Two strictly correlated electrons in a nanocrystal of 15 cubes

In continuous space, the density ρ is constant on unit cubes, listed with their lowest corners: A (1,1,0) 0.05, B (1,1,1) 0.05, C (2,1,1) 0.1, D (3,1,1) 0.05, E (1,2,1) 0.05, F (2,2,1) 0.1, G (2,0,2) 0.05, H (1,1,2) 0.1, J (2,1,2) 0.15, K (3,1,2) 0.1, L (0,2,2) 0.05, M (1,2,2) 0.15, P (2,2,2) 0.2, Q (3,2,2) 0.15, R (2,2,3) 0.65. Pairs at distance d repel with w = 1/√(d² + 1). V is the least mean repulsion of any plan, a joint distribution of the 2 positions with density ρ.

Bounds on V are rounded outwards (lower ones down, upper ones up), and the constant κ is rounded up. Gaps come from the printed numbers.

With ∫rρ = (4.8, 4.3, 5.2) and ∫r²ρ = 37.40, the mean d² of a pair is at most 2(37.40 − 68.57/2) = 6.23, which would need a fixed centre of mass. As w is falling and convex in d², V ≥ 0.371.

A plan on cell centres becomes a continuous one, with the same distances, when all particles slide together across their cells. This one gives V ≤ 0.465:
probability | cells | d² | repulsion, rounded
0.05 | AR | 11 | 0.289
0.05 | BR | 6 | 0.378
0.1 | CR | 5 | 0.408
0.05 | DR | 6 | 0.378
0.05 | ER | 5 | 0.408
0.1 | FR | 4 | 0.447
0.05 | GP | 4 | 0.447
0.1 | HQ | 5 | 0.408
0.15 | JR | 2 | 0.577
0.1 | KM | 5 | 0.408
0.05 | LP | 4 | 0.447
0.05 | MQ | 4 | 0.447
0.1 | PR | 1 | 0.707

For a lower bound, take any plan and round each coordinate up or down at random, independently and without bias, to a mesh of spacing h. That adds a variance of h²/6 on average, so if w″ ≤ κ the repulsion rises by at most κh²/6 for each pair and axis, or κh²/2 in all. Here w″ peaks at d² = 1.5, and κ = 0.203 suffices. Whatever the plan, each cell's weight goes equally to its corners, giving node occupations m. So for any potential u on the nodes, the rounded plan costs at least the mesh bound, Σmu + min(repulsion − Σu), minimized over all their configurations. For h = 1, with an optimal u rounded:
y = 1, z = 0, x = 1, 2: m = 0.00625, 0.00625; u = 0, 0.013
y = 2, z = 0, x = 1, 2: m = 0.00625, 0.00625; u = 0.013, 0.028
y = 1, z = 1, x = 1, 2, 3, 4: m = 0.0125, 0.025, 0.01875, 0.00625; u = 0.065, 0.104, 0.089, 0.028
y = 2, z = 1, x = 1, 2, 3, 4: m = 0.01875, 0.04375, 0.03125, 0.00625; u = 0.082, 0.134, 0.12, 0.045
y = 3, z = 1, x = 1, 2, 3: m = 0.00625, 0.01875, 0.0125; u = 0.065, 0.12, 0.089
y = 0, z = 2, x = 2, 3: m = 0.00625, 0.00625; u = 0.075, 0.062
y = 1, z = 2, x = 1, 2, 3, 4: m = 0.01875, 0.05625, 0.05625, 0.01875; u = 0.104, 0.166, 0.151, 0.089
y = 2, z = 2, x = 0, 1, 2, 3, 4: m = 0.00625, 0.05, 0.1125, 0.10625, 0.0375; u = 0.05, 0.157, 0.241, 0.226, 0.12
y = 3, z = 2, x = 0, 1, 2, 3, 4: m = 0.00625, 0.03125, 0.0625, 0.05625, 0.01875; u = 0.038, 0.127, 0.211, 0.196, 0.089
y = 0, z = 3, x = 2, 3: m = 0.00625, 0.00625; u = 0.089, 0.075
y = 1, z = 3, x = 1, 2, 3, 4: m = 0.0125, 0.0375, 0.0375, 0.0125; u = 0.121, 0.187, 0.173, 0.106
y = 2, z = 3, x = 0, 1, 2, 3, 4: m = 0.00625, 0.0375, 0.15625, 0.15625, 0.03125; u = 0.065, 0.187, 0.294, 0.257, 0.134
y = 3, z = 3, x = 0, 1, 2, 3, 4: m = 0.00625, 0.025, 0.125, 0.125, 0.01875; u = 0.05, 0.157, 0.232, 0.218, 0.12
y = 2, z = 4, x = 2, 3: m = 0.08125, 0.08125; u = 0.187, 0.173
y = 3, z = 4, x = 2, 3: m = 0.08125, 0.08125; u = 0.157, 0.142
Rounded down, Σmu is 0.3683 and the minimum is −0.0064, with particles at (0, 3, 2) and (3, 2, 3).

Finer meshes, with upper bounds from sliding plans across cells of side h (the best of which stands for V in gap/V), give
h | nodes | mesh bound | κh²/2, rounded up | V ≥ | V ≤ | gap/V | time
1 | 51 | 0.361 | 0.102 | 0.259 | 0.465 | 51% | 0.01 s
1/2 | 239 | 0.391 | 0.026 | 0.365 | 0.418 | 13% | 0.07 s
1/3 | 655 | 0.3979 | 0.0113 | 0.3866 | 0.4089 | 5.5% | 0.4 s
1/4 | 1389 | 0.3999 | 0.0064 | 0.3935 | 0.4064 | 3.2% | 2 s

Averages over the finest plan (uncertified):
one electron in | its partner's position | distance
A, around (1.5, 1.5, 0.5) | (2.5, 2.3, 3.1) | 2.9
B, around (1.5, 1.5, 1.5) | (2.8, 2.6, 3.3) | 2.5
C, around (2.5, 1.5, 1.5) | (2.4, 2.6, 3.5) | 2.4
D, around (3.5, 1.5, 1.5) | (2.2, 2.5, 3.2) | 2.5
E, around (1.5, 2.5, 1.5) | (2.8, 2.2, 3.4) | 2.4
F, around (2.5, 2.5, 1.5) | (2.4, 2.2, 3.7) | 2.3
G, around (2.5, 0.5, 2.5) | (2.5, 2.8, 2.7) | 2.4
H, around (1.5, 1.5, 2.5) | (3.1, 2.7, 2.9) | 2.2
J, around (2.5, 1.5, 2.5) | (2.4, 2.9, 3.1) | 2.0
K, around (3.5, 1.5, 2.5) | (1.8, 2.7, 2.8) | 2.2
L, around (0.5, 2.5, 2.5) | (2.8, 2.2, 2.7) | 2.5
M, around (1.5, 2.5, 2.5) | (3.4, 2.0, 2.8) | 2.2
P, around (2.5, 2.5, 2.5) | (2.2, 1.6, 2.8) | 2.2
Q, around (3.5, 2.5, 2.5) | (1.6, 2.0, 2.8) | 2.2
R, around (2.5, 2.5, 3.5) | (2.3, 1.9, 1.7) | 2.3